The one-dimensional soft-Coulomb model of [H–H–He–H–H]³⁺

Three electrons on a continuous line repel by w(r) = 1/√(r² + 1), in atomic units. Fixed nuclei of charges 1, 1, 2, 1 and 1 at x = −5.75, −4.25, −0.25, 1.75 and 5.75 attract each with v(x) = −1/√((x + 5.75)² + 1) − 1/√((x + 4.25)² + 1) − 2/√((x + 0.25)² + 1) − 1/√((x − 1.75)² + 1) − 1/√((x − 5.75)² + 1). E is the lowest doublet, and E′ the lowest quartet. Nuclear repulsion is not included.

Bounds, including those on v, orbital energies and Onsager's cost, are rounded outwards (lower ones down, upper ones up). Gaps and the percentage recovered come from the printed numbers.

Cutting the line at ±12 with Neumann conditions can only lower E, and v ≥ −0.585 outside. With one, two or three electrons out there, their repulsion dropped and the rest bounded as below, the energy is at least −4.502 − 0.585 = −5.087, −2.592 − 2 × 0.585 = −3.762 or −3 × 0.585 = −1.755. So a lower bound for |x| < 12 holds on the whole line, up to −5.087.

At the nuclei, v(−5.75) = −1 − 1/√3.25 − 2/√31.25 − 1/√57.25 − 1/√133.25 = −2.131, v(−4.25) = −1/√3.25 − 1 − 2/√17 − 1/√37 − 1/√101 = −2.304, v(−0.25) = −1/√31.25 − 1/√17 − 2 − 1/√5 − 1/√37 = −3.033, v(1.75) = −1/√57.25 − 1/√37 − 2/√5 − 1 − 1/√17 = −2.434 and v(5.75) = −1/√133.25 − 1/√101 − 2/√37 − 1/√17 − 1 = −1.757. Inside the cuts, orbitals 1 to 4 have energies of at least −2.592, −2.074, −1.965, −1.634. Dropping w gives E ≥ −2 × 2.592 − 2.074 = −7.258.

Onsager: w is positive definite, so the three electrons with countercharges 0.4, 0.6, 1.2, 0.6 and 0.1 at −5.75, −4.25, −0.25, 1.75 and 5.75 have energy ≥ 0, self-terms included. In place of their repulsion, v becomes −0.6/√((x + 5.75)² + 1) − 0.4/√((x + 4.25)² + 1) − 0.8/√((x + 0.25)² + 1) − 0.4/√((x − 1.75)² + 1) − 0.9/√((x − 5.75)² + 1), at a cost of ½(3 + 0.4² + 0.6² + 1.2² + 0.6² + 0.1²)w(0) + 0.24w(1.5) + 0.72w(2) + 0.78w(4) + 0.48w(5.5) + 0.48w(6) + 0.24w(7.5) + 0.06w(10) + 0.04w(11.5) ≤ 3.516. The new levels inside the cuts give E ≥ −2 × 1.105 − 0.955 − 3.516 = −6.681, recovering 49% of w's effect (about 1.17).

A preliminary trial state gives E ≤ −6.08. Bazley's inequality w ≥ P[P(w + c)⁻¹P]⁻¹P − c holds for any projection P and shift c > 0. If P keeps the orbital products with energy under the cutoff −6.08 + 3c, all others stay at or above −6.08, and a finite matrix gives the bound. Projected singly, the pairs in the orbitals (1,1,2), even or odd under exchange, would trade means for harmonic means:
pair | number | ⟨w⟩ | 1/⟨1/(w + 0.1)⟩ − 0.1
(1,1) even | 1 | 0.732 | 0.667
(1,2) odd | 1.5 | 0.349 − 0.038 ≈ 0.311 | 0.269
(1,2) even | 0.5 | 0.349 + 0.038 ≈ 0.387 | 0.299
First order is about −7.258 + 0.732 + 1.5 × 0.311 + 0.5 × 0.387 ≈ −5.866. The cutoff −5.78 keeps 29 doublets and gives −6.102. The best trial state's main configurations in the first eight orbitals have these uncertified weights.
orbitals | energy | in that matrix's lowest state | in the best trial state
(1,1,2) | −2 × 2.592 − 2.074 = −7.258 | 0.6655 | 0.6556
(1,1,3) | −2 × 2.592 − 1.965 = −7.149 | 0.2422 | 0.2393
(1,1,4) | −2 × 2.592 − 1.634 = −6.818 | 0.0335 | 0.0333
(1,2,3) | −2.592 − 2.074 − 1.965 = −6.631 | 0.0245 | 0.0274
(1,2,4) | −2.592 − 2.074 − 1.634 = −6.300 | 0.0080 | 0.0106
(2,3,3) | −2.074 − 2 × 1.965 = −6.004 | 0.0053 | 0.0069
(1,3,4) | −2.592 − 1.965 − 1.634 = −6.191 | 0.0042 | 0.0054
all others | – | 0.0168 | 0.0215

Rayleigh–Ritz with walls at ±12 gives upper bounds, and gaps are relative to w's effect, 1.17.
c | cutoff | Neumann states | lower | upper | gap | time
0.1 | −5.78 | 29 | −6.102 | −6.084 | 1.5% | 60 ms
0.3 | −5.18 | 75 | −6.0952 | −6.0883 | 0.59% | 80 ms
0.7 | −3.98 | 288 | −6.0917 | −6.0901 | 0.14% | 0.14 s
1.5 | −1.58 | 1374 | −6.09076 | −6.09051 | 0.021% | 1.9 s
So −6.09076 ≤ E ≤ −6.09051. The trial state has ⟨Σw⟩ ≈ 1.06 and largest natural occupations 1.965, 0.999, 0.032, 0.002, with 0.44, 0.57, 1.36, 0.62 and 0.01 electrons nearest to x = −5.75, −4.25, −0.25, 1.75 and 5.75.

The same method encloses the other state.
state | bound without w (inside the cuts) | main orbitals and weight | lower | upper | minus E
lowest quartet | −6.631 | (1,2,3), 86% | −5.772872 | −5.772816 | [0.317638, 0.317944]

Moving the five nuclei gives:
spacings | nuclear repulsion | that plus E | E′ − E
0.5, 3, 1, 3 | 5.0249 | [−2.2327, −2.2316] | [0.50273, 0.50406]
1, 3.5, 1.5, 3.5 | 4.0488 | [−2.57504, −2.57417] | [0.40438, 0.40544]
1.5, 4, 2, 4 | 3.345999 | [−2.74477, −2.74451] | [0.317638, 0.317944]
2, 4.5, 2.5, 4.5 | 2.8401 | [−2.8062, −2.8047] | [0.24349, 0.24532]
3, 5.5, 3.5, 5.5 | 2.1762 | [−2.8001, −2.7974] | [0.14495, 0.14797]
So along this path the total has a local minimum between (1.5, 4, 2, 4) and (3, 5.5, 3.5, 5.5).